Conditions for an energy difference from 2-RDM bounds: 8 electrons in 6 orbitals of TiH₃⁻

TiH₃⁻, trigonal planar at the metal. Bond lengths in Å: Ti–H2, Ti–H3, Ti–H4 1.73. We keep 8 electrons in 6 localized RHF/def2-SVP orbitals, and freeze the other 18. Filled in the mean field: 1 = σ(Ti–H2), 2 = σ(Ti–H3), 3 = σ(Ti–H4), 4 = sd(Ti). Empty: 5 = d(Ti), 6 = s(Ti) − s(H2) − s(H3) − s(H4).

H = Σ h_pq E_pq + ½ Σ (pq|rs)(E_pq E_rs − δ_qr E_ps), where E_pq = a_p†a_q + b_p†b_q, and a and b annihilate up and down electrons. Our bounds are for this finite model, defined by these rounded integrals, with h_pq = h_qp, (pq|rs) = (qp|rs) = (rs|pq) and all others zero. Repulsion integrals under 12 were replaced by their mean field. All energies are in millihartree.
h11 = −2084, h22 = −2084, h33 = −2084, h44 = −2325, h55 = −2422, h66 = −1635, h12 = −20, h13 = −20, h14 = 63, h15 = −172, h16 = −11, h23 = −20, h24 = 63, h25 = 67, h26 = −11, h34 = 63, h35 = 67, h36 = −11, h46 = 263
(11|11) = 535, (11|22) = 191, (11|33) = 191, (11|44) = 288, (11|55) = 325, (11|66) = 291, (22|22) = 535, (22|33) = 191, (22|44) = 288, (22|55) = 320, (22|66) = 291, (33|33) = 535, (33|44) = 288, (33|55) = 320, (33|66) = 291, (44|44) = 529, (44|55) = 517, (44|66) = 323, (55|55) = 619, (55|66) = 343, (66|66) = 295
(15|15) = 29, (16|16) = 43, (25|25) = 13, (26|26) = 43, (35|35) = 13, (36|36) = 43, (45|45) = 21, (46|46) = 43, (56|56) = 16
(11|14) = −18, (11|15) = −37, (11|16) = −90, (11|25) = −15, (11|26) = 15, (11|35) = −15, (11|36) = 15, (11|46) = −27, (11|56) = 34, (22|15) = 24, (22|16) = 15, (22|24) = −18, (22|25) = 18, (22|26) = −90, (22|36) = 15, (22|46) = −27, (22|56) = −17, (33|15) = 24, (33|16) = 15, (33|26) = 15, (33|34) = −18, (33|35) = 18, (33|36) = −90, (33|46) = −27, (33|56) = −17, (44|14) = −27, (44|15) = 56, (44|16) = 20, (44|24) = −27, (44|25) = −28, (44|26) = 20, (44|34) = −27, (44|35) = −28, (44|36) = 20, (44|46) = −104, (55|14) = −32, (55|15) = 69, (55|16) = 12, (55|24) = −32, (55|25) = −34, (55|26) = 17, (55|34) = −32, (55|35) = −34, (55|36) = 17, (55|46) = −110, (66|14) = −14, (66|16) = −13, (66|24) = −14, (66|26) = −13, (66|34) = −14, (66|36) = −13, (66|46) = −39
(15|16) = 26, (15|46) = −20, (16|56) = −14, (25|26) = −13, (35|36) = −13

Let Δ be the energy of the lowest triplet with 8 electrons less that of the lowest singlet with 8, which is a spin gap within these orbitals. The difference of two lower bounds only estimates Δ. A rigorous window takes each lower bound against the other state's upper bound, so its width is the sum of the two gaps. Which conditions narrow it? The variational 2-RDM (two-electron reduced density matrix) lower bound, or bootstrap, is a semidefinite program. Its unknowns are the one- and two-body moments (expectation values), and it minimizes ⟨H⟩ under conditions that the true state meets. The moments that it finds, the minimizer, need not be those of any state. They can be taken real, and averaged over spin rotations. For an open shell, averaging over rotations makes the program smaller but the bound weaker. We start with the sum rules ⟨N⟩ = 8, ⟨E_pq N⟩ = 8⟨E_pq⟩ and ⟨S²⟩ = 0 for the singlet, or ⟨N⟩ = 8, ⟨E_pq N⟩ = 8⟨E_pq⟩ and ⟨S²⟩ = 2 for the triplet, and with ⟨O†O⟩ ≥ 0 for every O that removes two electrons (the P condition), adds two (Q) or moves one (G). At each step we try further conditions, going on to larger ones, up to a limit, if none gains much. We shortlist them by their results, and from that list keep for both states the cheapest that narrows the window at least three quarters as much as the best. Where a cost differs between the states we give the larger.

For orbital 1, say, α1 = a1†a1, β1 = b1†b1, α1′ = 1 − α1, n1 = E11, m1 = 2 − n1, q1 = n1 − 1, S1 is its spin, and z1 and s1 project on zero and single occupation. Numbers are computed in floating point unless they are called proved. Proved bounds are rounded outwards. Unproved energies and gains can be off by 1 in their last digit, as we round them so that they add up. Working uses the printed numbers, an expectation value given without working uses the unrounded moments, and a 0 may be a small number rounded.

The upper bounds come from trial states. Their main configurations are given as the number of electrons in each orbital, with their weights rounded down.
With 8 electrons, the lowest singlet eigenvector is at −9286.705, with 222200 97.1%, 222020 1.0%, 122111 0.47%, 122210 0.20%, 222002 0.20%, 022211 0.14%.
With 8 electrons, the lowest triplet eigenvector is at −9264.220, with 222110 98.5%, 122210 0.21%, 221210 0.18%, 212210 0.18%, 022112 0.12%, 220112 0.11%.
They put Δ at 22.485.

Step 1. P, Q and G leave gaps of 1.906 and 2.090. So the difference of the two lower bounds has an error of −0.184, and the window on Δ has width 3.996.

We look at the singlet. We show a few of the moments, rounded, in units of 10⁻⁴. We mostly pick ones that differ a lot from the trial state's, or that a test below depends on.
moment | meaning | trial state | minimizer
n5 | electrons in d(Ti) | 343 | 434
z1 | σ(Ti–H2) empty | 35 | 48
n5n6 | electrons in d(Ti) times electrons in orbital 6 | 76 | 255
S1·S5 | spin correlation of σ(Ti–H2) and d(Ti) | −51 | −75
S4·S5 | spin correlation of sd(Ti) and d(Ti) | 1 | −31
E51E61 | electrons from σ(Ti–H2) to d(Ti) and from σ(Ti–H2) to orbital 6 | −531 | −719
E51E64 | electrons from σ(Ti–H2) to d(Ti) and from sd(Ti) to orbital 6 | 1358 | 1584
Against the trial state, the minimizer changes the terms of H that move no electrons by +3.50. Among the others, it saves most on moving two electrons from σ(Ti–H2) to d(Ti) and orbital 6 (−0.98), then two electrons from σ(Ti–H2) and sd(Ti) to d(Ti) and orbital 6 (−0.90), then an electron from sd(Ti) to orbital 6 (−0.74).
With K = n5 + n6 electrons excited, ⟨K(K − 1)⟩/⟨K⟩ would be 1 for double excitations alone. It is 0.95 in the trial state and 1.43 in the minimizer, whose excitations come in larger bunches.

To find the numbered tests, we scan thousands of simple inequalities at the minimizer, and pick a few that it breaks, favouring short ones with a large estimated gain.

(1) X = β1′ + α5 − α1′ takes integer values, so X(X − 1) ≥ 0.
⟨½X(X − 1)⟩ = ⟨α1′ − α1′β1′ − α1′α5 + β1′α5⟩ = 90 − 48 − 84 + 34 = −8, which is impossible. The trial state gives 1.7. Mixing in 8/9.7 ≈ 82% of the trial state would repair it, so alone it can close at most that much of the gap.

We look at the triplet.
moment | meaning | trial state | minimizer
q4 | excess electrons in sd(Ti) | 49 | 112
s4 | sd(Ti) singly occupied | 9925 | 9874
q5n6 | excess electrons in d(Ti) times electrons in orbital 6 | 7 | 50
S5·S6 | spin correlation of d(Ti) and orbital 6 | 2 | 17
E51E64 | electrons from σ(Ti–H2) to d(Ti) and from sd(Ti) to orbital 6 | 283 | 608
Against the trial state, the minimizer changes the terms of H that move no electrons by +3.10. Among the others, it saves most on moving two electrons from σ(Ti–H2) and sd(Ti) to d(Ti) and orbital 6 (−1.30), then two electrons from σ(Ti–H2) to d(Ti) and orbital 6 (−0.69), then a pair from σ(Ti–H3) to orbital 6 (−0.65).

(2) The spin of d(Ti) can couple to orbital 6 only while that holds one electron, and S5·S6 is −¾ in a singlet and ¼ in a triplet. So S5·S6 ≤ ¼ s6.
⟨¼ s6 − S5·S6⟩ = ¼(29) − 17 = −9.75, which is impossible. The trial state gives 8.1. So alone it can close at most 9.75/17.85 ≈ 55% of the gap.

(3) An orbital that is empty or doubly occupied acts as a spin ½ (Anderson's pseudospin), which adding a pair flips. W = ¼[(n5 − 1)(n6 − 1) − (E56² + E65²)] is a product of the pseudospins of d(Ti) and orbital 6. It is ¼ or −¾ if neither is singly occupied, and otherwise 0. So W ≤ ¼(1 − s5).
⟨¼(1 − s5) − W⟩ = ⟨¼ + ¼ q5 − ¼ s5 − ¼ q5n6 + ½ E65²⟩ = 2500 + ¼(−21) − ¼(9969) − ¼(50) + ½(−4) = −12, which is impossible. The trial state gives 5.2. So alone it can close at most 12/17.2 ≈ 70% of the gap.

Erdahl's T1 condition is ⟨O†O + OO†⟩ ≥ 0 for any sum O of products of three annihilators. The three-body terms cancel. T2 is like T1, but for products of a creator followed by two annihilators. Braces limit O to some orbitals. Three sets in braces give the orbitals for each of O's three factors. Doublet or quartet limits O to that spin. We can ask that a few orbitals have a positive reduced density matrix, with only the electron numbers and spins that the other orbitals can complete. Its higher moments are new unknowns, shared with any other condition on those orbitals.
A condition's cost is its number of Lagrange multipliers: one for an equation or inequality, and r(r + 1)/2 for each spin block with r rows, which makes 2034 for P, Q and G. Its gain is the rise in the bound when we add it and solve again.
To search for good orbitals for a type of condition, we estimate the gains of many choices for one state, solve with up to three of the most promising, and list the best for that state. Other candidates may just take the orbitals of a numbered test. In all we solve with 26 conditions, and list 13. From a long list like this one we also drop some at random, but never the best of all for that state.
condition | cost | singlet's gain | triplet's gain | error | width
(1) alone | 1 | 0.074 | 0.000 | −0.258 | 3.922
(2) alone | 1 | 0.000 | 0.053 | −0.131 | 3.943
(3) alone | 1 | 0.000 | 0.083 | −0.101 | 3.913
quartet T2 on {1,5} | 3 | 0.104 | 0.000 | −0.288 | 3.892
density matrix of {5,6} | 15 | 0.040 | 0.179 | −0.045 | 3.777
(1) for every choice of orbitals | 30 | 0.104 | 0.000 | −0.288 | 3.892
(2) for every choice of orbitals | 30 | 0.003 | 0.089 | −0.098 | 3.904
quartet T2 on {1,3,6} | 45 | 0.000 | 0.000 | −0.184 | 3.996
T1 on {5}{1,5}{2,3,4,5,6} | 101 | 0.000 | 0.189 | +0.005 | 3.807
T2 on {6}†{1,4,5}{1,5,6} | 126 | 0.234 | 0.264 | −0.154 | 3.498
T1 on {1,5}{1,4,6}{4,5,6} | 181 | 0.274 | 0.241 | −0.217 | 3.481
T1 on {1,4,5,6} | 220 | 0.328 | 0.259 | −0.253 | 3.409
doublet T2 on {1,6}†{1,5}{1,4,5,6} | 300 | 0.196 | 0.418 | +0.038 | 3.382
We keep T2 on {6}†{1,4,5}{1,5,6}, and the gaps become 1.672 and 1.826.

Step 2. The triplet has the larger gap.
moment | meaning | trial state | minimizer
q4 | excess electrons in sd(Ti) | 49 | 83
z3 | σ(Ti–H4) empty | 13 | 18
m1n6 | holes in σ(Ti–H2) times electrons in orbital 6 | 88 | 151
S3·S5 | spin correlation of σ(Ti–H4) and d(Ti) | 5 | 11
E51E64 | electrons from σ(Ti–H2) to d(Ti) and from sd(Ti) to orbital 6 | 283 | 542

The negative eigenvalues of the whole T1 matrix, over spin orbitals, add up to −123 in those units, with most weight on products of the orbitals 166 (19%), 155 (19%), 146 (9%) and 156 (8%). Those of T2 add up to −1245, led by 6†16 (7%), 6†56 (4%), 6†46 (4%) and 1†16 (3%).

(4) The spin of d(Ti) can couple to σ(Ti–H4) only while that holds one electron. So S3·S5 ≤ ¼ s3.
⟨¼ s3 − S3·S5⟩ = ¼(29) − 11 = −3.75, which is impossible. The trial state gives 1.3.

T2′ extends T2 by letting each of its two squares add its own single annihilators, on any of the same orbitals, to O.
We solve with 29 conditions, and list 11.
condition | cost | singlet's gain | triplet's gain | error | width
(4) for every choice of orbitals | 30 | 0.001 | 0.024 | −0.131 | 3.473
density matrix of {1,5,6} | 91 | 0.715 | 0.175 | −0.694 | 2.608
T1 on {1,4,5,6} | 220 | 0.207 | 0.094 | −0.267 | 3.197
density matrices of {1,5,6}, {2,3,5} and {2,4,5} | 273 | 0.802 | 0.311 | −0.645 | 2.385
quartet T2 on {1,4,5,6} | 300 | 0.922 | 0.170 | −0.906 | 2.406
T2 on {1,6}†{1,5}{3,5,6} | 308 | 0.103 | 0.075 | −0.182 | 3.320
T2 on {1,6}†{1,4,5,6}{1,4,5,6} | 606 | 0.450 | 0.299 | −0.305 | 2.749
T2′ on {1,5,6} | 606 | 0.368 | 0.118 | −0.404 | 3.012
T1 on {1,2,3,5,6} | 875 | 0.042 | 0.135 | −0.061 | 3.321
doublet T2 on {1,4,5,6}†{1,4,6}{1,5,6} | 1596 | 0.662 | 0.527 | −0.289 | 2.309
T2 on {1,2,4,6}†{1,4,5}{1,4,6} | 1896 | 0.717 | 0.413 | −0.458 | 2.368
We keep the density matrices of {1,5,6}, {2,3,5} and {2,4,5}, and the gaps become 0.870 and 1.515. The window is narrower, but the two errors cancel less well than before.

Step 3. The triplet has the larger gap.
moment | meaning | trial state | minimizer
m1 | holes in σ(Ti–H2) | 84 | 106
q4 | excess electrons in sd(Ti) | 49 | 74
m1n6 | holes in σ(Ti–H2) times electrons in orbital 6 | 88 | 142
E63² | a pair from σ(Ti–H4) to orbital 6 | −671 | −781
E51E64 | electrons from σ(Ti–H2) to d(Ti) and from sd(Ti) to orbital 6 | 283 | 491

We solve with 8 conditions, and list 4.
condition | cost | singlet's gain | triplet's gain | error | width
quartet T1 | 210 | 0.000 | 0.000 | −0.645 | 2.385
density matrix of {1,4,5,6} | 507 | 0.613 | 1.222 | −0.036 | 0.550
doublet T2 on {1,3,4,6}†{4,5,6}{1,4,5,6} | 1830 | 0.055 | 0.381 | −0.319 | 1.949
T2 on {1,3,4,6}†{1,4,5}{4,5,6} | 1896 | 0.246 | 0.368 | −0.523 | 1.771
We keep the density matrix of {1,4,5,6}, and the gaps become 0.257 and 0.293.

Step 4. The triplet has the larger gap.
moment | meaning | trial state | minimizer
q4 | excess electrons in sd(Ti) | 49 | 59
s4 | sd(Ti) singly occupied | 9925 | 9914
S3·S4 | spin correlation of σ(Ti–H4) and sd(Ti) | 1 | 5
E53 | an electron from σ(Ti–H4) to d(Ti) | 136 | 161
E63² | a pair from σ(Ti–H4) to orbital 6 | −671 | −712

We solve with 7 conditions, and list 5.
condition | cost | singlet's gain | triplet's gain | error | width
quartet T1 | 210 | 0.000 | 0.000 | −0.036 | 0.550
density matrix of {3,4,5,6} | 507 | 0.110 | 0.141 | −0.005 | 0.299
T2 on {2,3,4,5,6}†{3,5}{2,4,5} | 1865 | 0.016 | 0.050 | −0.002 | 0.484
T1 on {4,5,6}{1,2,3,5,6}{2,3,4,5,6} | 1960 | 0.049 | 0.040 | −0.045 | 0.461
T1 on {1,5,6}{1,2,3,4}{2,3,4,5,6} | 2020 | 0.050 | 0.046 | −0.040 | 0.454
We keep the density matrix of {3,4,5,6}, and the gaps become 0.147 and 0.152.

For comparison, P, Q and G would leave 0.987 and 1.315 with all of T1 at a cost of 2695, or 0.017 and 0.067 with all of T2′ at a cost of 30201.

For the member of the multiplet with Sz = S, which S₊ annihilates, instead of the average over rotations, P, Q and G alone would cost 5772 and leave an energy gap of 0.010 for the triplet.

For the conditions that we kept, the Lagrange multipliers write H as a constant plus terms with nonnegative expectation values (a sum-of-squares certificate, too long to print). Rounding them and the trial states, checking in exact arithmetic and rounding the result outwards proves −9286.853 ≤ E(singlet) ≤ −9286.705 and −9264.372 ≤ E(triplet) ≤ −9264.219.
So 22.333 ≤ Δ ≤ 22.634.